Josephson-coupled rotors on a triangle

Each site has an angle θᵢ of period 2π, with Lᵢ = −i∂/∂θᵢ and θᵢⱼ = θᵢ − θⱼ. Enclose the lowest eigenvalue E₀ of
  (a) H = L₁² + 2L₂² + L₃² − 40 cos θ₁₂ − 30 cos θ₁₃ − 30 cos θ₂₃
  (b) H = L₁² + L₂² + L₃² − 30 cos θ₁₂ − 30 cos θ₁₃ − 30 cos θ₂₃
  (c) H = 2L₁² + 2L₂² + 2L₃² − 20 cos θ₁₂ − 20 cos θ₁₃ − 20 cos θ₂₃
  (d) H = L₁² + L₂² + L₃² − 12 cos θ₁₂ − 12 cos θ₁₃ − 12 cos θ₂₃

Bounds are rounded outwards (lower ones down, upper ones up). Percentages come from the rounded numbers as printed.

(a) For positive ψ, the least value of Hψ/ψ is a lower bound (Barta). Take ln ψ = (3/2) cos θ₁₂ + 2 cos θ₁₃ + (3/2) cos θ₂₃. With aᵢⱼ for its coefficients and sᵢ = Σⱼ aᵢⱼ, Lᵢ²ψ/ψ = Σⱼ aᵢⱼ cos θᵢⱼ − (Σⱼ aᵢⱼ sin θᵢⱼ)², and by Cauchy–Schwarz the square is at most sᵢΣⱼ aᵢⱼ sin²θᵢⱼ. The sites have s = 7/2, 3, 7/2. For H = Σ CᵢLᵢ² − Σ Jᵢⱼ cos θᵢⱼ, a bond with cosine c then contributes at least −aᵢⱼ(Cᵢsᵢ + Cⱼsⱼ)(1 − c²) − [Jᵢⱼ − aᵢⱼ(Cᵢ + Cⱼ)]c:
  1–2: −(57/4)(1 − c²) − (71/2)c ≥ −71/2, at c = 1
  1–3: −14(1 − c²) − 26c ≥ −365/14, at c = 13/14
  2–3: −(57/4)(1 − c²) − (51/2)c ≥ −975/38, at c = 17/19
Adding the minima, E₀ ≥ −87.2294.

For an upper bound, take cos¹²(θ₁₂/2) cos¹⁴(θ₁₃/2). These bonds form a tree, so their angles are independent. A power n has ⟨cos θ⟩ = n/(n + 1), and adds n²/(8n − 4) to ⟨L²⟩ at each end. A bond outside the tree has the product of these means along its path, as the sines average to 0. So ⟨H⟩ = 3·(36/23) + 2·(49/27) − 40·(12/13) − 30·(14/15) − 30·(12/13)·(14/15) ≤ −82.4439.

Hence −87.2294 ≤ E₀ ≤ −82.4439, a gap of 27% of the trial energy's height above the classical minimum (100 − 82.4439 = 17.5561). Numerically (uncertified) E₀ ≈ −84.1065, so the lower bound has 65% of the slack.

(b) Take ln ψ = (3/2) cos θ₁₂ + 2 cos θ₁₃ + 2 cos θ₂₃. The sites have s = 7/2, 7/2, 4. The bonds give
  1–2: −(21/2)(1 − c²) − 27c ≥ −27, at c = 1
  1–3, 2–3: −15(1 − c²) − 26c ≥ −394/15, at c = 13/15
Adding the minima, E₀ ≥ −1193/15 ≥ −79.5334.

For an upper bound, take cos¹⁴(θ₁₂/2) cos¹⁴(θ₁₃/2). So ⟨H⟩ = 2·(49/27) + 2·(49/27) − 30·(14/15) − 30·(14/15) − 30·(14/15)·(14/15) ≤ −74.8740.

Hence −79.5334 ≤ E₀ ≤ −74.8740, a gap of 31% of the trial energy's height above the classical minimum (90 − 74.874 = 15.126). Numerically E₀ ≈ −76.8381, so the lower bound has 58% of the slack.

(c) Take ln ψ = cos θ₁₂ + cos θ₁₃ + cos θ₂₃. The sites have s = 2, 2, 2. The bonds give
  1–2, 1–3, 2–3: −8(1 − c²) − 16c ≥ −16, at c = 1
Adding the minima, E₀ ≥ −48.

For an upper bound, take cos⁸(θ₁₂/2) cos⁸(θ₁₃/2). So ⟨H⟩ = 4·(16/15) + 4·(16/15) − 20·(8/9) − 20·(8/9) − 20·(8/9)·(8/9) ≤ −42.8246.

Hence −48 ≤ E₀ ≤ −42.8246, a gap of 30% of the trial energy's height above the classical minimum (60 − 42.8246 = 17.1754). Numerically E₀ ≈ −45.0243, so the lower bound has 57% of the slack.

(d) Take ln ψ = cos θ₁₂ + cos θ₁₃ + cos θ₂₃. The sites have s = 2, 2, 2. The bonds give
  1–2, 1–3, 2–3: −4(1 − c²) − 10c ≥ −10, at c = 1
Adding the minima, E₀ ≥ −30.

For an upper bound, take cos⁸(θ₁₂/2) cos⁸(θ₁₃/2). So ⟨H⟩ = 2·(16/15) + 2·(16/15) − 12·(8/9) − 12·(8/9) − 12·(8/9)·(8/9) = −3584/135 ≤ −26.5481.

Hence −30 ≤ E₀ ≤ −26.5481, a gap of 37% of the trial energy's height above the classical minimum (36 − 26.5481 = 9.4519). Numerically E₀ ≈ −27.7721, so the lower bound has 65% of the slack.